Sharing out the kinetic energy in H₁₀⁹⁺ as an octahedron with a larger concentric tetrahedron

Nuclei 1–6 (charge 1) are 0.8 from the origin along ±x, ±y and ±z; nuclei 7–10 (charge 1) are 1.2 from the origin along (1,1,1), (1,−1,−1), (−1,1,−1) and (−1,−1,1). They are held fixed. An electron in ℝ³, at distances r₁, …, r₁₀ from them, has H = −½Δ − 1/r₁ − … − 1/r₁₀ in atomic units. How well do fragments of fewer than 10 nuclei bound its ground energy E from below?

Bounds are rounded outwards (lower ones down, upper ones up). Gaps, and the percentages of them closed, come from the printed bounds.

The point group Td makes the sites within {1–6} and {7–10} equivalent. The distances are
site | to 1–6 | to 7–10
1 | 1.13 (×4), 1.6 | 0.986 (×2), 1.79 (×2)
7 | 0.986 (×3), 1.79 (×3) | 1.96 (×3)

If H is an average of Hamiltonians with charges on fewer sites, E is at least the average of their ground energies, since H's ground state is a trial state for each of these fragments. If each fragment's weight is shared among its images under Td, it's enough to match the total charges 6 on {1–6} and 4 on {7–10}. Single atoms do best with charge 10 each and the weights 3/5 and 2/5, which gives E ≥ −50. For more sites, a search with linear programs picks weights, and charges in steps of 0.5. Beyond pairs it skips some sets of sites, favouring the most spread out. Pairs are certified in spheroidal coordinates, larger fragments by Birman–Schwinger.

With nearest-neighbour pairs:
−½Δ − 6/r₁ − 4/r₇ (sites 0.986 apart) ≥ −22.10, weight 1
Its images average to H, so E ≥ −22.10.

With all pairs:
−½Δ − 5/r₁ − 5/r₆ (sites 1.6 apart) ≥ −15.69, weight 1/5
−½Δ − 5/r₁ − 5/r₉ (sites 1.79 apart) ≥ −15.34, weight 4/5
The charges add up: (1/5)(10) + (4/5)(5) = 6 on {1–6}; (4/5)(5) = 4 on {7–10}. So E ≥ −(1/5)(15.69) − (4/5)(15.34) ≥ −15.41.

With triples:
−½Δ − 3/r₁ − 3.5/r₂ − 3.5/r₅ (sites 1.13, 1.13, 1.6 apart) ≥ −11.80, weight 2/5
−½Δ − 3/r₁ − 3/r₉ − 3/r₁₀ (sites 1.79, 1.79, 1.96 apart) ≥ −8.16, weight 1/5
−½Δ − 3.5/r₁ − 3.5/r₉ − 3.5/r₁₀ ≥ −10.26, weight 2/5
The charges add up: (2/5)(10) + (1/5)(3) + (2/5)(3.5) = 6 on {1–6}; (1/5)(6) + (2/5)(7) = 4 on {7–10}. So E ≥ −(2/5)(11.80) − (1/5)(8.16) − (2/5)(10.26) ≥ −10.46.

With quadruples:
−½Δ − 3/r₁ − 3.5/r₂ − 3.5/r₅ (sites 1.13, 1.13, 1.6 apart) ≥ −11.80, weight 3/11
−½Δ − 2/r₁ − 2.5/r₂ − 2.5/r₈ − 3/r₁₀ (sites 1.13, 0.986, 1.79, 1.79, 1.79, 1.96 apart) ≥ −9.11, weight 8/11
The charges add up: (3/11)(10) + (8/11)(4.5) = 6 on {1–6}; (8/11)(5.5) = 4 on {7–10}. So E ≥ −(3/11)(11.80) − (8/11)(9.11) ≥ −9.85.

All 10 nuclei together, with 19 Sturmian shells each, give −8.5241 ≤ E ≤ −8.5229 in 3.0 s. Gaps are measured from −8.5229.
fragments | site sets tried | lower | gap/(−E) | previous gap closed | added time
atoms | 2 | −50 | 487% | – | –
nearest-neighbour pairs | 1 | −22.10 | 159% | 67% | 0.3 s
all pairs | 5 | −15.41 | 81% | 49% | 0.4 s
triples | 6 | −10.46 | 23% | 72% | 11 s
quadruples | 6 | −9.85 | 16% | 31% | 21 s

By weight, the chosen pairs are 1.75 apart, against 1.41 over all 45 pairs. Searching again without one pair and its equivalents takes −15.41 to −15.74 for {1,6} and −15.45 for {1,9}. The pair bound lets each fragment choose its own state, with these uncertified moments:
state | ⟨−½Δ⟩ | ⟨1/r⟩ at 1–6 | ⟨1/r⟩ at 7–10
{1,6}, charges 5, 5 | 12.2 | 2.79 | –
{1,9}, charges 5, 5 | 12.3 | 2.77 | 2.77
all 10 | 1.6 | 1.13 | 0.831
On average they pay 12.3 of kinetic energy for 27.7 of attraction, where the real state pays 1.6 for 10.1.

The nuclei repel by at least 34.43, so the −22.10 from nearest-neighbour pairs, unlike the atoms' bound, puts this geometry above −0.5, the energy of hydrogen and 9 distant bare nuclei.